The Hartree–Fock weight in AlS⁻, from energy moments

AlS⁻ has a bond of 2.10 Å, with z pointing from Al to S. Ĥ is the Coulomb Hamiltonian of 10 electrons (20 more are frozen) in 8 orbitals: 7σ² 8σ² 3π⁴ 9σ² of Hartree–Fock (RHF) in aug-cc-pVDZ, and the span of their 3 most occupied MP2 natural virtuals. Its rounded integrals define a finite-basis problem, not the continuum one. Energies are in mEh, with totals counted from E(RHF) = −639.529 Eh. The Fock levels are 7σ −662 (88% on S), 8σ −255 (56% on S), 3π −141 (89% on S), 9σ −103 (71% on Al), 4π 379 and 10σ 598. Percentages are uncertified weights of orbitals on atoms and, below, of vectors in excitations i → a of the RHF determinant (only the largest are listed).

ψ is the lowest of 328 ¹A₁ states (in C₂v), with energy E₀. Bound w = |⟨Φ|ψ⟩|², for the RHF determinant Φ, from its Lanczos coefficients a_k (diagonal) and b_k, which encode its energy moments, and a sharp floor under the second level. Bounds are rounded outwards. Widths are taken from the printed bounds; other table entries, intermediate steps and diagnostics use unrounded values.

As exceptions, (V/D)², the share of the variance and the share of the slack come from the printed numbers.

The second ¹A₁ level (95% 3π → 4π), rounded down, is β = 213. A verified Cholesky factorization of Ĥ − β plus a rank-one term proves that only ψ lies below it (this step needs the whole matrix, and is not timed below). So w is Φ's whole weight below 213. These are the heaviest excitations in ψ, each with the norm V and mean energy D of its part of ĤΦ, and the first-order weight (V/D)² (all uncertified):
excitation | coupling V | energy D | (V/D)² | weight in ψ
3π² → 4π² | 130 | 809 | 0.026 | 0.021
8σ 3π → 4π 10σ | 113 | 1064 | 0.011 | 0.0071
3π 9σ → 4π 10σ | 88 | 887 | 0.0098 | 0.0061
8σ² → 4π² | 55 | 803 | 0.0047 | 0.0034
8σ² → 10σ² | 65 | 1152 | 0.0032 | 0.0021

Their V² make up 81% of the variance, b₁² = 234.93². With a₁ = 0, Cantelli's inequality gives w ≥ 213²/(213² + 234.93²) ≈ 0.451. Next, a₂ = 1214.33, so the Ritz values are 607.165 ∓ √(607.165² + 234.93²) = −43.87 and 1258.20. As E₀ is below the first, averaging (Ĥ − 1258.20)² in Φ gives w ≤ (234.93² + 1258.20²)/1302.07² ≈ 0.967 (Gauss). For the other side, the pivots of the Lanczos matrix minus β start from d₁ = −213, with d₂ = 1214.33 − 213 + 234.93²/213 = 1260.4. Closing the chain with a* = β + b₂²/d₂ = 213 + 506.48²/1260.4 = 416.5 makes β an eigenvalue, with the levels −72.4, 213 and 1490.3 (Gauss–Radau) and the lowest eigenvector (1, −0.3083, 0.3193). No spectrum with these moments has less weight below β (Chebyshev–Markov–Stieltjes), so w ≥ 1/(1 + 0.3083² + 0.3193²) ≈ 0.835.

Repeating this for 9 steps (0.8 ms to find a_k and b_k), the lowest levels also enclose E₀ (Lehmann, Ritz). The last column uses the uncertified w = 0.95130:
k | a_k | b_k | d_k | a* | E₀ ≥ | E₀ ≤ | w ≥ | w ≤ | width/(1 − w)
1 | 0 | 235 | −213 | −46 | −259.2 | 0 | 0.451 | 1 | 11
2 | 1214 | 506 | 1260 | 417 | −72.5 | −43.8 | 0.835 | 0.967 | 2.7
3 | 2016 | 833 | 1599 | 647 | −53.6 | −48.4 | 0.926 | 0.957 | 0.64
4 | 2297 | 1126 | 1650 | 982 | −50.8 | −49.3 | 0.944 | 0.955 | 0.23
5 | 2354 | 1110 | 1373 | 1111 | −50.13 | −49.65 | 0.9486 | 0.9527 | 0.084
6 | 2540 | 1004 | 1429 | 919 | −49.91 | −49.76 | 0.9505 | 0.9520 | 0.031
7 | 1898 | 925 | 979 | 1087 | −49.859 | −49.809 | 0.95100 | 0.95158 | 0.012
8 | 1915 | 804 | 829 | 993 | −49.845 | −49.828 | 0.95116 | 0.95139 | 0.0047
9 | 2223 | 1011 | 1231 | 1044 | −49.8391 | −49.8335 | 0.951241 | 0.951327 | 0.0018

At k = 3, 82% of the slack is in the lower bound, whose spectrum puts 0.039 at 213. The true second level has no weight, and the heaviest excited levels have 0.0039 at 639 (35% 3π 9σ → 4π 10σ), 0.0055 at 971 (15% 9σ² → 10σ²) and 0.0046 at 1155 (15% 8σ 3π² → 4π² 10σ), uncertified. Lowering β to 82 or 3 would leave w ≥ 0.861 or 0.586. Knowing E₀ = −49.84 would give Eckart's w ≥ 213/262.84 ≈ 0.810, and Gordon's w ≤ 1/(1 + (49.84/234.93)²) ≈ 0.957, and then [0.935, 0.954] at k = 2, [0.9483, 0.9520] at k = 3 and [0.9503, 0.9516] at k = 4.

Varying Al–S, with new orbitals each time:
Al–S | b₁ | a₂ | b₂ | β | w ≥ (Cantelli) | w at k = 2 | w later | heaviest excitation
1.80 Å | 229 | 1311 | 503 | 259 | 0.561 | [0.885, 0.973] | [0.9592, 0.9612] at k = 5 | 1.8% 3π² → 4π²
2.10 Å | 235 | 1214 | 506 | 213 | 0.451 | [0.835, 0.967] | [0.9486, 0.9527] at k = 5 | 2.1% 3π² → 4π²
2.50 Å | 236 | 1077 | 510 | 166 | 0.330 | [0.752, 0.958] | [0.9342, 0.9374] at k = 6 | 2.3% 3π² → 4π²
2.80 Å | 234 | 991 | 517 | 141 | 0.265 | [0.685, 0.953] | [0.9199, 0.9250] at k = 6 | 2.4% 9σ 3π → 4π 10σ
3.40 Å | 223 | 874 | 520 | 95 | 0.154 | [0.544, 0.946] | [0.8879, 0.8930] at k = 7 | 4.6% 9σ² → 10σ²

So w falls at each step from 1.80 Å to 3.40 Å.